Ising sawtooth chain, with J₁, J₂, J₃ and h

Each cell of an infinite sawtooth chain has spins a and b, each ±1. A prime marks a spin of the previous cell. The energy is the sum over cells of w = J₁aa′ + J₂(ab + ab′) + J₃aa′b′ − h(a + b). Bound the least energy per cell, E₀, over all sequences, for (J₁, J₂, J₃, h) = (3, 1, −1, 1), (−3, 2, 2, 3) and (−1, −2, 2, 1).

Write a cell (a, b) as U = ++, X = +−, Y = −+ or D = −−. A sequence is a walk v → v′ on 4 states, the last cell, and w(x) is the cost of appending x. For any function u, u(v′) − u(v) telescopes, so E₀ ≥ min [w + u(v′) − u(v)] over all steps. Any cycle's mean cost is an upper bound, and the best u reaches the minimum mean cycle.

For (3, 1, −1, 1), no step is cheaper than appending U to D, so E₀ ≥ −3 − 1 − 2 = −6. Let fₖ(v) = min [w + fₖ₋₁(v′)], with f₀ = 0, be the least cost of k steps from v.

v | w(U) | w(X) | w(Y) | w(D) | f₁ | f₂ | f₃ | f₄
U | 2 | 2 | −4 | 0 | −4 | −6 | −10 | −12
X | 2 | 2 | −4 | 0 | −4 | −6 | −10 | −12
Y | −2 | −2 | 0 | 4 | −2 | −6 | −8 | −12
D | −6 | −6 | 4 | 8 | −6 | −10 | −12 | −16

Cutting the walk into free pieces of k steps gives E₀ ≥ min fₖ/k = −6, −5, −4, −4. Karp's algorithm finds the cycle (UY), which gives E₀ ≤ −3, leaving gaps of 27%, 18%, 9.1%, 9.1%. Gaps are relative to the full range of the energy per cell, from the minimum to the maximum mean cycle, 11. Take u = min [fₖ + 3k] over k = 0 to 4. Then no excess Δ = w + u(v′) − u(v) + 3 is negative:

v | u | Δ(U) | Δ(X) | Δ(Y) | Δ(D)
U | −1 | 5 | 5 | 0 | 0
X | −1 | 5 | 5 | 0 | 0
Y | 0 | 0 | 0 | 3 | 3
D | −4 | 0 | 0 | 11 | 11

Δ vanishes along Y → U → Y, which repeats (UY), so E₀ = −J₁ − J₃ − h = −3. Other cycles, such as (UD), (XD) and (XY), have no excess either. In all, 8 steps on 4 states lie on such cycles. The largest eigenvalue of their adjacency matrix is 2, whose logarithm, 0.693, is the residual entropy per cell. Now vary h ≥ 0 alone. As E₀ is concave, certificates at the crossings and limits (not shown) prove the whole table.

a ground state | E₀ | range
(XD) | h − 4 | 0 ≤ h ≤ 1
(UY) | −2 − h | 1 ≤ h ≤ 6
(U) | 4 − 2h | h ≥ 6

For (−3, 2, 2, 3), no step is cheaper than appending U to X, so E₀ ≥ −3 − 2 − 6 = −11.

v | w(U) | w(X) | w(Y) | w(D) | f₁ | f₂ | f₃ | f₄
U | −3 | −1 | −3 | 7 | −3 | −12 | −21 | −30
X | −11 | −9 | 5 | 15 | −11 | −20 | −29 | −38
Y | −1 | 1 | −5 | 5 | −5 | −10 | −19 | −28
D | −1 | 1 | −5 | 5 | −5 | −10 | −19 | −28

So E₀ ≥ min fₖ/k = −11, −10, −29/3, −19/2. Karp's algorithm finds the cycle (X), which gives E₀ ≤ −9, leaving gaps of 12%, 5.9%, 3.9%, 2.9%. Gaps are relative to the full range, 17. Take u = min [fₖ + 9k] over k = 0 to 4. Then no excess Δ = w + u(v′) − u(v) + 9 is negative:

v | u | Δ(U) | Δ(X) | Δ(Y) | Δ(D)
U | 0 | 6 | 6 | 6 | 16
X | −2 | 0 | 0 | 16 | 26
Y | 0 | 8 | 8 | 4 | 14
D | 0 | 8 | 8 | 4 | 14

Δ vanishes along X → X, which repeats (X), so E₀ = J₁ − 2J₂ − J₃ = −9. No other cycle ties. A cheapest fault, …(X) UX (X)…, pays 6 on U → X. Now vary h ≥ 0 alone.

a ground state | E₀ | range
(X) | −9 | 0 ≤ h ≤ 6
(U) | 3 − 2h | h ≥ 6

For (−1, −2, 2, 1), no step is cheaper than appending U to Y, so E₀ ≥ 1 − 4 − 2 − 2 = −7.

v | w(U) | w(X) | w(Y) | w(D) | f₁ | f₂ | f₃ | f₄
U | −5 | 1 | 3 | 1 | −5 | −10 | −15 | −20
X | −5 | 1 | 3 | 1 | −5 | −10 | −15 | −20
Y | −7 | −1 | 5 | 3 | −7 | −12 | −17 | −22
D | 1 | 7 | −3 | −5 | −5 | −10 | −15 | −20

So E₀ ≥ min fₖ/k = −7, −6, −17/3, −11/2. Karp's algorithm finds the cycle (U), which gives E₀ ≤ −5, leaving gaps of 20%, 10%, 6.7%, 5.0%. Gaps are relative to the full range, 10. Take u = min [fₖ + 5k] over k = 0 to 4. Then no excess Δ = w + u(v′) − u(v) + 5 is negative:

v | u | Δ(U) | Δ(X) | Δ(Y) | Δ(D)
U | 0 | 0 | 6 | 6 | 6
X | 0 | 0 | 6 | 6 | 6
Y | −2 | 0 | 6 | 10 | 10
D | 0 | 6 | 12 | 0 | 0

Δ vanishes along U → U, which repeats (U), so E₀ = J₁ + 2J₂ + J₃ − 2h = −5. The only other such cycle, (D), shares no state with it, so there is no residual entropy. Now vary h ≥ 0 alone.

a ground state | E₀ | range
(D) | 2h − 7 | 0 ≤ h ≤ 1
(U) | −3 − 2h | h ≥ 1